Raising a 2-RDM bound without knowing the answer: three Ge–H σ bonds of germane with its Ge–H5 bond stretched to 1.65 Å

Germane (GeH₄, SMILES [GeH4]), with its Ge–H5 bond stretched from 1.48 to 1.65 Å. Bond lengths in Å: Ge–H3, Ge–H4 1.48. We keep 6 electrons in 6 delocalized RHF/def2-SVP orbitals, named by their main parts, and freeze the other 30. Filled in the mean field: 1 = σ(Ge–H3) + σ(Ge–H4) + σ(Ge–H5), 2 = σ(Ge–H3) − σ(Ge–H4), 3 = σ(Ge–H3) + σ(Ge–H4) − σ(Ge–H5). Empty: 4 = σ*(Ge–H5), 5 = σ*(Ge–H3) − σ*(Ge–H4), 6 = σ*(Ge–H3) + σ*(Ge–H4).

H = Σ h_pq E_pq + ½ Σ (pq|rs)(E_pq E_rs − δ_qr E_ps), where E_pq = a_p†a_q + b_p†b_q, and a and b annihilate up and down electrons. Our bounds are for this finite model, defined by these rounded integrals, with h_pq = h_qp, (pq|rs) = (qp|rs) = (rs|pq) and all others zero. Repulsion integrals under 12 were replaced by their mean field. All energies are in millihartree.
h11 = −2313, h22 = −2084, h33 = −2018, h44 = −1611, h55 = −1515, h66 = −1586, h13 = −16, h14 = −107, h16 = −98, h25 = −1, h34 = 58, h36 = 6, h46 = −56
(11|11) = 400, (11|22) = 385, (11|33) = 338, (11|44) = 336, (11|55) = 352, (11|66) = 385, (22|22) = 414, (22|33) = 287, (22|44) = 280, (22|55) = 365, (22|66) = 393, (33|33) = 428, (33|44) = 420, (33|55) = 301, (33|66) = 291, (44|44) = 441, (44|55) = 302, (44|66) = 286, (55|55) = 367, (55|66) = 353, (66|66) = 414
(12|12) = 125, (13|13) = 85, (14|14) = 38, (15|15) = 37, (16|16) = 57, (23|23) = 36, (25|25) = 67, (26|26) = 72, (34|34) = 100, (35|35) = 25, (36|36) = 24, (45|45) = 22, (46|46) = 17, (56|56) = 70
(11|13) = 25, (11|14) = 24, (11|16) = 22, (11|25) = −15, (11|34) = −21, (11|46) = 18, (22|13) = 64, (22|14) = 14, (22|16) = −16, (22|25) = −42, (22|34) = −42, (22|36) = −24, (22|46) = 16, (33|13) = −75, (33|16) = 18, (33|25) = 17, (33|34) = 69, (44|13) = −78, (44|16) = 32, (44|25) = 33, (44|34) = 72, (55|13) = 23, (55|14) = 23, (55|34) = −35, (55|36) = −13, (66|13) = 64, (66|25) = −44, (66|34) = −45, (66|46) = 12
(12|15) = −21, (12|23) = 60, (12|26) = −72, (12|35) = −43, (12|45) = 36, (12|56) = 81, (13|25) = −39, (13|34) = −55, (14|16) = 13, (14|25) = 18, (14|34) = −35, (14|46) = 12, (15|23) = −23, (15|24) = 15, (15|26) = 36, (15|56) = −32, (16|25) = 37, (16|36) = 28, (23|26) = −41, (23|35) = −18, (23|56) = 45, (25|36) = 26, (26|35) = 33, (26|45) = −18, (26|56) = −62, (35|45) = −18, (35|56) = −30, (36|46) = −13, (45|56) = 19

We want a good lower bound on the energy E of the lowest singlet, and will compare with a trial state only at the end. The variational 2-RDM (two-electron reduced density matrix) lower bound, or bootstrap, is a semidefinite program. Its unknowns are the one- and two-body moments (expectation values), and it minimizes ⟨H⟩ under conditions that the true state meets. The moments that it finds, the minimizer, need not be those of any state. They can be taken real, and averaged over spin rotations and the changes of orbitals' signs that leave H unchanged. We start with the sum rules ⟨N⟩ = 6, ⟨E_pq N⟩ = 6⟨E_pq⟩ and ⟨S²⟩ = 0, and with ⟨O†O⟩ ≥ 0 for every O that removes two electrons (the P condition), adds two (Q) or moves one (G). At each step we try further conditions, going on to larger ones, up to a limit, if none gains much. We shortlist them by their results, and from that list keep the cheapest that gains at least three quarters as much as the best.

For orbital 1, say, α1 = a1†a1, β1 = b1†b1, α1′ = 1 − α1, n1 = E11, m1 = 2 − n1, S1 is its spin, and z1, s1 and d1 project on zero, single and double occupation. Numbers are computed in floating point unless they are called proved. Proved bounds are rounded outwards. Unproved energies and gains can be off by 1 in their last digit, as we round them so that they add up. Working uses the printed numbers, an expectation value given without working uses the unrounded moments, and a 0 may be a small number rounded.

Step 1. P, Q and G give −8081.730. We show a few of the moments, rounded, in units of 10⁻⁴.
moment | meaning | minimizer
n4 | electrons in σ*(Ge–H5) | 316
m3 | holes in orbital 3 | 311
m2 | holes in orbital 2 | 250
m3n4 | holes in orbital 3 times electrons in σ*(Ge–H5) | 568
m2n5 | holes in orbital 2 times electrons in orbital 5 | 360
m2n6 | holes in orbital 2 times electrons in orbital 6 | 312
S5·S6 | spin correlation of orbital 5 and orbital 6 | −39
S1·S2 | spin correlation of orbital 1 and orbital 2 | −36
S1·S3 | spin correlation of orbital 1 and orbital 3 | −18
E43² | a pair from orbital 3 to σ*(Ge–H5) | −2251
E62² | a pair from orbital 2 to orbital 6 | −1317
E52² | a pair from orbital 2 to orbital 5 | −1212

Erdahl's T1 condition is ⟨O†O + OO†⟩ ≥ 0 for any sum O of products of three annihilators. The three-body terms cancel. T2 is like T1, but for products of a creator followed by two annihilators. The negative eigenvalues of the whole T1 matrix, over spin orbitals, add up to −1791 in those units, with most weight on products of the orbitals 345 (7%), 134 (7%), 346 (7%) and 125 (6%). Those of T2 add up to −8858, led by 6†25 (3%), 2†34 (3%), 3†14 (2%) and 5†34 (2%).

To find the numbered tests, we scan thousands of simple inequalities at the minimizer, and pick a few that it breaks, favouring short ones with a large estimated gain.

(1) An odd number of electrons in orbitals 3, 4 and 6 leaves a net spin. With Y = m3 − n4 − n6 + 1 and T = S3 + S4 − S6, Y + 2Tz is odd, so its square is at least 1, and averaging over rotations gives 3Y² + 4T² ≥ 3.
⟨Y²⟩ = ⟨1 + 3 m3 − n4 − n6 + 2 z3 + 2 d4 + 2 d6 − 2 m3n4 − 2 m3n6 + 2 n4n6⟩ = 10000 + 3(311) − 316 − 228 + 2(136) + 2(157) + 2(92) − 2(568) − 2(248) + 2(166) = 9859
⟨T²⟩ = ⟨¾ s3 + ¾ s4 + ¾ s6 + 2 S3·S4 − 2 S3·S6 − 2 S4·S6⟩ = ¾(38) + ¾(3) + ¾(44) + 2(2) − 2(13) − 2(5) ≈ 32
⟨3Y² + 4T² − 3⟩ = 3(9859) + 4(32) − 30000 = −295, which is impossible.

(2) W = 2 S5·S6 + S2·S6 vanishes unless orbital 6 has an unpaired electron. If only orbital 5 has one too, W ≥ −3/2, and if only 2 has, W ≥ −¾. If both have, W is ¾ in the quartet and −¾ ± ½√3 in the doublets. So, rounding down, W ≥ −(13/8) s6.
⟨(13/8) s6 + 2 S5·S6 + S2·S6⟩ = (13/8)(44) + 2(−39) + (−15) = −21.5, which is impossible.

T2′ extends T2 by letting each of its two squares add its own single annihilators, on any of the same orbitals, to O. Braces limit O to some orbitals. Three sets in braces give the orbitals for each of O's three factors. We can ask that a few orbitals have a positive reduced density matrix, with only the electron numbers and spins that the other orbitals can complete. Its higher moments are new unknowns, shared with any other condition on those orbitals.
A condition's cost is its number of Lagrange multipliers: one for an equation or inequality, and r(r + 1)/2 for each spin block with r rows, which makes 2034 for P, Q and G. Its least eigenvalue is that of its matrix at the current minimizer, in the moments' units, with a row for each distinct product of operators. Its gain is the rise in the bound when we add it and solve again. A density matrix has a row for each allowed state. Higher moments are chosen to make the least eigenvalue as large as possible, even where kept conditions share them.
To search for good orbitals for a type of condition, we estimate the gains of many choices, solve with up to three of the most promising, and list the best. Other candidates may just take the orbitals of a numbered test. In all we solve with 27 conditions, and list 12.
condition | cost | least eigenvalue | gain
(1) alone | 1 | – | 0.079
(2) alone | 1 | – | 0.108
density matrix of {4,6} | 15 | −3.7 | 0.056
T2 on {4,6} | 39 | −8.0 | 0.044
T2 on {3}†{1,6}{1,3,6} | 42 | −23 | 0.095
(1) for every choice of orbitals | 60 | – | 0.145
T2′ on {4,6} | 81 | −10 | 0.045
density matrix of {1,3,4} | 105 | −3.1 | 0.847
T2′ on {1,3}†{3}{1,6} | 115 | −19 | 0.134
(2) for every choice of orbitals | 120 | – | 0.127
T1 on {1,3,4,6} | 220 | −43 | 0.983
T2′ on {1,4,6}†{4}{3,4,6} | 297 | −24 | 0.374
We keep the density matrix of {1,3,4}, and the bound rises to −8080.883.

Step 2. From here on we mostly pick moments that have changed a lot, or that a test below depends on.
moment | meaning | last minimizer | minimizer
n6 | electrons in orbital 6 | 228 | 216
m1m3 | holes in orbital 1 times holes in orbital 3 | 179 | 83
m1n4 | holes in orbital 1 times electrons in σ*(Ge–H5) | 235 | 143
S5·S6 | spin correlation of orbital 5 and orbital 6 | −39 | −37
E61² | a pair from orbital 1 to orbital 6 | −849 | −977

The negative eigenvalues of T1 add up to −1406, led by 345 (10%), 126 (8%), 234 (6%) and 346 (5%). Those of T2 add up to −6457, led by 2†34 (3%), 6†25 (2%), 3†24 (2%) and 6†26 (2%).

(3) The spin of orbital 5 can couple to orbital 6 only while that holds one electron, and S5·S6 is −¾ in a singlet and ¼ in a triplet. So S5·S6 ≥ −¾ s6.
⟨¾ s6 + S5·S6⟩ = ¾(35) + (−37) = −10.75, which is impossible.

(4) The spin of orbital 6 can't pair fully with orbitals 2 and 5 at once. They have spin j ≤ 1, and its product with a spin ½ is at least −(j + 1)/2. So S6·(S2 + S5) ≥ −s6.
⟨s6 + S2·S6 + S5·S6⟩ = 35 + (−12) + (−37) = −14, which is impossible.

The stability condition is ⟨[O†, [H, O]]⟩ ≥ 0 for every combination O of the E_pq, which keeps N and S and so can't lower the energy.
We solve with 19 conditions, and list 9.
condition | cost | least eigenvalue | gain
(3) alone | 1 | – | 0.112
(4) alone | 1 | – | 0.074
(3) for every choice of orbitals | 30 | – | 0.130
T1 on {1,3,4,6} | 220 | −23 | 0.512
T2 on {2,5,6} | 423 | −9.0 | 0.241
T2′ on {2,5,6} | 606 | −9.8 | 0.317
T2 on {1,3,4,6}†{2,5}{3,6} | 664 | −38 | 0.700
stability condition | 666 | – | 0.000
T2′ on {5,6}†{5,6}{1,2,3} | 673 | −24 | 0.672
We keep T2 on {1,3,4,6}†{2,5}{3,6}, and the bound rises to −8080.183.

Step 3.
moment | meaning | last minimizer | minimizer
n5 | electrons in orbital 5 | 214 | 204
S2·S3 | spin correlation of orbital 2 and orbital 3 | −7 | −17
S3·S6 | spin correlation of orbital 3 and orbital 6 | 15 | 9
S4·S6 | spin correlation of σ*(Ge–H5) and orbital 6 | 10 | 0
E51E62 | electrons from orbital 1 to orbital 5 and from orbital 2 to orbital 6 | −534 | −627

The negative eigenvalues of T1 add up to −1022, led by 345 (8%), 125 (6%), 225 (6%) and 346 (5%). Those of T2 add up to −4842, led by 6†25 (3%), 2†34 (3%), 3†25 (3%) and 2†16 (3%).

(5) This tests the amplitude for moving a pair from orbital 5 to orbital 6 with the T2 operators u = b5†a3a6, v = b6†a3a5 and w = b1†a5a6, writing (u,v) for ⟨u†v + vu†⟩.
(u,u) = ⟨α3β5′α6 + α3′β5α6′⟩ = ⟨½ n6 + ¼ m3n5 − ¼ m3n6 − ¼ n5n6 + ⅓ S3·S5 + ⅓ S3·S6 + ⅓ S5·S6⟩ = ½(213) + ¼(140) − ¼(187) − ¼(174) + ⅓(−14) + ⅓(9) + ⅓(−40) ≈ 36
(v,v) = ⟨α3α5β6′ + α3′α5′β6⟩ = ⟨½ n5 − ¼ m3n5 + ¼ m3n6 − ¼ n5n6 + ⅓ S3·S5 + ⅓ S3·S6 + ⅓ S5·S6⟩ = ½(204) − ¼(140) + ¼(187) − ¼(174) + ⅓(−14) + ⅓(9) + ⅓(−40) ≈ 55
(w,w) = ⟨β1′α5α6 + β1α5′α6′⟩ = ⟨1 − ½ m1 − ½ n5 − ½ n6 + ¼ m1n5 + ¼ m1n6 + ¼ n5n6 + ⅓ S1·S5 + ⅓ S1·S6 + ⅓ S5·S6⟩ = 10000 − ½(177) − ½(204) − ½(213) + ¼(142) + ¼(190) + ¼(174) + ⅓(6) + ⅓(−2) + ⅓(−40) = 9817.5
(u,v) = ⟨−a6†b6†b5a5⟩ = ⟨−½ E65²⟩ = −½(89) = −44.5
(u,w) = ⟨−a5†b5†b1a3⟩ = ⟨−½ E51E53⟩ = −½(305) = −152.5
(v,w) = ⟨a6†b6†b1a3⟩ = ⟨½ E61E63⟩ = ½(−578) = −289
For O = 20u + 18v + w, (O,O) = 400(36) + 324(55) + 9817.5 + 720(−44.5) + 40(−152.5) + 36(−289) = −6506.5, which is impossible.

We solve with 19 conditions, and list 9.
condition | cost | least eigenvalue | gain
(5) with any coefficients | 6 | −9.1 | 0.127
T2 on {4,6} | 39 | −3.6 | 0.009
T2′ on {4,6} | 81 | −3.6 | 0.009
T2 on {4,5,6}†{5}{1,2,4} | 216 | −14 | 0.126
density matrices of all pairs | 225 | −1.2 | 0.017
T2′ on {4,5,6}†{5}{1,2} | 274 | −13 | 0.104
T2 on {1,5,6}†{3,5}{5,6} | 276 | −9.6 | 0.139
T2′ on {5,6}†{5,6}{1,2,3} | 673 | −15 | 0.321
T1 on {1,2,3,5,6} | 875 | −33 | 1.393
We keep T1 on {1,2,3,5,6}, and the bound rises to −8078.790.

Step 4.
moment | meaning | last minimizer | minimizer
n4 | electrons in σ*(Ge–H5) | 318 | 304
m2m3 | holes in orbital 2 times holes in orbital 3 | 209 | 143
m3n6 | holes in orbital 3 times electrons in orbital 6 | 187 | 140
n5n6 | electrons in orbital 5 times electrons in orbital 6 | 174 | 106
E12E65 | electrons from orbital 2 to orbital 1 and from orbital 5 to orbital 6 | −72 | −100

The negative eigenvalues of T1 add up to −489, led by 234 (11%), 345 (9%), 134 (6%) and 156 (6%). Those of T2 add up to −2293, led by 4†34 (3%), 4†24 (3%), 2†34 (3%) and 4†45 (3%).

(6) This tests the amplitude for moving two electrons from orbital 3 and σ*(Ge–H5) to orbitals 1 and 6 with the T2 operators u = b4†a1a4, v = b4†a3a4, w = b6†a3a4 and x = b5†a2a4.
(u,u) = ⟨α1α4β4′ + α1′α4′β4⟩ = ⟨½ n4 − d4 + ⅔ S1·S4⟩ = 2
(v,v) = ⟨α3α4β4′ + α3′α4′β4⟩ = ⟨½ n4 − d4 + ⅔ S3·S4⟩ = 1
(w,w) = ⟨α3α4β6′ + α3′α4′β6⟩ = ⟨½ n4 − ¼ m3n4 + ¼ m3n6 − ¼ n4n6 + ⅓ S3·S4 + ⅓ S3·S6 + ⅓ S4·S6⟩ = 40
(x,x) = ⟨α2α4β5′ + α2′α4′β5⟩ = ⟨½ n4 − ¼ m2n4 + ¼ m2n5 − ¼ n4n5 + ⅓ S2·S4 + ⅓ S2·S5 + ⅓ S4·S5⟩ = 163
(u,v) = ⟨a3†a1α4 − a3†a1β4⟩ = ⟨−⅙ E31n4 − ⅓ E41E34⟩ = 0
(u,w) = ⟨−a1†b6†b4a3⟩ = ⟨−⅓ E13E64 − ⅙ E63E14⟩ = 15
(u,x) = ⟨−a1†b5†b4a2⟩ = ⟨−⅓ E12E54 − ⅙ E52E14⟩ = 25
(v,w) = ⟨b6†b4α3′ − b6†b4α4⟩ = ⟨−½ n4E64 + ⅓ E64m3 − ⅙ E63E34⟩ = −15
(v,x) = ⟨−a3†b5†b4a2⟩ = ⟨−⅓ E32E54 − ⅙ E52E34⟩ = −21
(w,x) = ⟨−a2†b6†b5a3⟩ = ⟨−⅓ E23E65 − ⅙ E63E25⟩ = 30
For O = 5u − 5v − 2w − x, (O,O) = 25(2) + 25(1) + 4(40) + 163 − 50(0) − 20(15) − 10(25) + 20(−15) + 10(−21) + 4(30) = −542, which is impossible.

(7) This tests the amplitude for moving two electrons from orbital 3 and σ*(Ge–H5) to orbitals 1 and 6 with the T2 operators u = E46a4, v = n4a6, w = E13a4 and x = E31a4.
(u,u) = ⟨n4 − d4 − 2 S4·S6⟩ = 154
(v,v) = ⟨n4 + 2 d4⟩ = 604
(w,w) = ⟨m3 − ½ m1m3 + ½ m1n4 − ½ m3n4 − 2 S1·S3⟩ = 134
(x,x) = ⟨m1 − ½ m1m3 − ½ m1n4 + ½ m3n4 − 2 S1·S3⟩ = 358
(u,v) = ⟨−½ n4 − d4⟩ = −302
(u,w) = ⟨E13E64⟩ = −52
(u,x) = ⟨E31E64⟩ = 67
(v,w) = ⟨−½ E13E64⟩ = 26
(v,x) = ⟨−½ E31E64⟩ = −33
(w,x) = ⟨E31²⟩ = 95
For O = 6u + 3v + 2w − x, (O,O) = 36(154) + 9(604) + 4(134) + 358 + 36(−302) + 24(−52) − 12(67) + 12(26) − 6(−33) − 4(95) = −920, which is impossible.

We solve with 17 conditions, and list 9.
condition | cost | least eigenvalue | gain
(6) alone | 1 | – | 0.186
(7) with any coefficients | 10 | −20 | 0.139
density matrices of all pairs | 225 | −0.28 | 0.001
T2′ on {1,3,4}†{4}{1,3,6} | 396 | −21 | 0.200
T2 on {3,4,6} | 423 | −11 | 0.076
T2′ on {5,6}†{5,6}{1,2,3} | 673 | −2.4 | 0.031
T2 on {1,3,4}†{2,5}{1,4,6} | 837 | −21 | 0.446
density matrix of {1,3,4,6} | 860 | −0.66 | 0.971
T1 on {1,2,3,4,5} | 875 | −21 | 0.669
The last addition has cut the gain of T2′ on {5,6}†{5,6}{1,2,3} from 0.321 to 0.031. We keep the density matrix of {1,3,4,6}, and the bound rises to −8077.819.

Step 5. The unit is now 10⁻⁵.
moment | meaning | last minimizer | minimizer
n4 | electrons in σ*(Ge–H5) | 3039 | 3007
n5 | electrons in orbital 5 | 1851 | 1790
m2n4 | holes in orbital 2 times electrons in σ*(Ge–H5) | 1432 | 838
n4n6 | electrons in σ*(Ge–H5) times electrons in orbital 6 | 900 | 370
E41E43 | electrons from orbital 1 to σ*(Ge–H5) and from orbital 3 to σ*(Ge–H5) | 6415 | 6708

The negative eigenvalues of T1 add up to −3564, led by 234 (11%), 345 (9%), 246 (9%) and 135 (8%). Those of T2 add up to −12126, led by 4†45 (4%), 4†24 (4%), 5†25 (3%) and 2†16 (3%).

(8) This tests the amplitude for moving two electrons from orbital 2 and σ*(Ge–H5) to orbitals 1 and 5 with the T2 operators u = E42a4, v = n4a2, w = E41a5 and x = E45a1.
(u,u) = ⟨n4 − d4 − 2 S2·S4⟩ = 1537
(v,v) = ⟨n4 + 2 d4⟩ = 5908
(w,w) = ⟨n5 + ½ m1n4 − ½ m1n5 − ½ n4n5 − 2 S1·S4⟩ = 1520
(x,x) = ⟨n5 + ½ m1n4 − ½ m1n5 − ½ n4n5 − 2 S4·S5⟩ = 1592
(u,v) = ⟨−½ n4 − d4⟩ = −2954
(u,w) = ⟨½ E12E54⟩ = −512
(u,x) = ⟨½ E52E14⟩ = 257
(v,w) = ⟨½ E52E14⟩ = 257
(v,x) = ⟨½ E12E54⟩ = −512
(w,x) = ⟨−½ n5 − ¼ m1n4 + ¼ m1n5 + ¼ n4n5 + S1·S4 − S1·S5 + S4·S5⟩ = −824
For O = 6u + 3v + 2w + x, (O,O) = 36(1537) + 9(5908) + 4(1520) + 1592 + 36(−2954) + 24(−512) + 12(257) + 12(257) + 6(−512) + 4(−824) = −2656, which is impossible.

(9) This tests the amplitude for moving two electrons from orbital 2 and σ*(Ge–H5) to orbitals 1 and 5 with the T2 operators u = b4†b2a4, v = b4†b1a5, w = b5†b2a5 and x = b6†b1a5.
(u,u) = ⟨β2α4β4′ + β2′α4′β4⟩ = ⟨½ n4 − d4 − ⅔ S2·S4⟩ = 46
(v,v) = ⟨β1β4′α5 + β1′β4α5′⟩ = ⟨½ n5 + ¼ m1n4 − ¼ m1n5 − ¼ n4n5 − ⅓ S1·S4 − ⅓ S1·S5 + ⅓ S4·S5⟩ = 732
(w,w) = ⟨β2α5β5′ + β2′α5′β5⟩ = ⟨½ n5 − d5 − ⅔ S2·S5⟩ = 296
(x,x) = ⟨β1α5β6′ + β1′α5′β6⟩ = ⟨½ n5 − ¼ m1n5 + ¼ m1n6 − ¼ n5n6 − ⅓ S1·S5 − ⅓ S1·S6 + ⅓ S5·S6⟩ = 586
(u,v) = ⟨a5†b1†b2a4⟩ = ⟨⅓ E12E54 + ⅙ E52E14⟩ = −256
(u,w) = ⟨−a4†b5†b4a5⟩ = ⟨⅔ S4·S5⟩ = −30
(u,x) = 0
(v,w) = ⟨−b1†b5†b4b2⟩ = ⟨−⅙ E12E54 + ⅙ E52E14⟩ = 256
(v,x) = ⟨b6†b4β1′ − b6†b4α5⟩ = ⟨⅙ E64m1 − ⅓ E64n5 + ⅙ E61E14 − ⅙ E54E65⟩ = −18
(w,x) = ⟨−b2†b6†b5b1⟩ = ⟨−⅙ E21E65 + ⅙ E61E25⟩ = 343
For O = 4u + 2v − 2w + x, (O,O) = 16(46) + 4(732) + 4(296) + 586 + 16(−256) − 16(−30) + 8(0) − 8(256) + 4(−18) − 4(343) = −1674, which is impossible.

We solve with 19 conditions, and list 10.
condition | cost | least eigenvalue | gain
(9) alone | 1 | – | 0.089
(8) with any coefficients | 10 | −54 | 0.015
T2 on {4,5,6}†{1,2}{4,5} | 378 | −79 | 0.121
T2 on {4,5,6} | 423 | −20 | 0.012
T2′ on {4}†{2,5}{1,3,4,6} | 442 | −99 | 0.128
stability condition | 666 | – | 0.000
density matrix of {1,2,4,5} | 860 | −4.8 | 0.380
T1 on {1,2,3,4,5} | 875 | −148 | 0.323
T2 on {1,3,4}†{2,5}{1,3,4,6} | 1476 | −184 | 0.401
all of T1 | 2695 | −184 | 0.893
We keep all of T1, and the bound rises to −8076.926.

Step 6. The unit is now 10⁻⁴.
moment | meaning | last minimizer | minimizer
m2m3 | holes in orbital 2 times holes in orbital 3 | 97 | 57
m2n4 | holes in orbital 2 times electrons in σ*(Ge–H5) | 84 | 34
n4n5 | electrons in σ*(Ge–H5) times electrons in orbital 5 | 66 | 28
E61E52 | electrons from orbital 1 to orbital 6 and from orbital 2 to orbital 5 | −584 | −606
E61E63 | electrons from orbital 1 to orbital 6 and from orbital 3 to orbital 6 | −484 | −501

The negative eigenvalues of T2 add up to −128, led by 6†25 (4%), 2†16 (4%), 5†25 (3%) and 4†24 (3%).

Doublet or quartet limits O to that spin.
We solve with 13 conditions, and list 8.
condition | cost | least eigenvalue | gain
density matrix of {1,2,3,6} | 860 | −0.04 | 0.092
T2 on {1,2,3,6} | 2380 | −0.79 | 0.029
quartet T2 | 4095 | −2.1 | 0.104
T2′ on {1,2,3,6}†{1,3,6}{2,3,4,6} | 4761 | −1.0 | 0.045
T2 on {1,4,5,6}†{4,5,6}{1,2,3,5} | 5268 | −1.4 | 0.036
T2 on {1,2,3,4,5,6}†{1,2,5,6}{1,2,4,5,6} | 12270 | −2.2 | 0.063
T2′ on {1,2,3,4,5,6}†{1,2,5,6}{2,3,5,6} | 13155 | −3.4 | 0.124
all of T2 | 27531 | −4.1 | 0.416
We keep all of T2, and the bound rises to −8076.510.

We stop here, as the conditions' gains have become small next to their total so far.

How much is still missing? The bound has risen by 5.220, while the sum of T2's negative eigenvalues, in units of 10⁻⁴, has gone from −8858 to 0. But that sum can't see what T2 itself misses, so a small one doesn't mean a small gap. To know, we need an upper bound.
A configuration lists the number of electrons in each orbital. The upper bound comes from a trial state, here the lowest singlet eigenvector, at −8076.474. Its main configurations, with their weights rounded down, are 222000 96.7%, 220200 1.0%, 112011 0.38%, 202020 0.34%, 202002 0.34%, 211011 0.31%. So the gap was 5.256 and is now 0.036, with 99% of it closed.

These six additions cost 32730. Leaving out each addition in turn would lose 0.000, 0.000, 0.000, 0.004, 0.000 and 0.416. So all of T1, for one, could now be dropped. For comparison, P, Q and G would leave 0.648 with all of T1 at a cost of 2695, or 0.040 with all of T2′ at a cost of 30201.

For the conditions that we kept, the Lagrange multipliers write H as a constant plus terms with nonnegative expectation values (a sum-of-squares certificate, too long to print). Rounding them and the trial state, checking in exact arithmetic and rounding the result outwards proves −8076.511 ≤ E ≤ −8076.474.
Evaluating the certificate in the trial state shows where the remaining gap is, rounded so as to add up: 0.001 in P, 0.002 in Q, 0.007 in G, 0.002 in the density matrix of {1,3,4,6} and 0.024 in all of T2. The other conditions have under 0.001 each.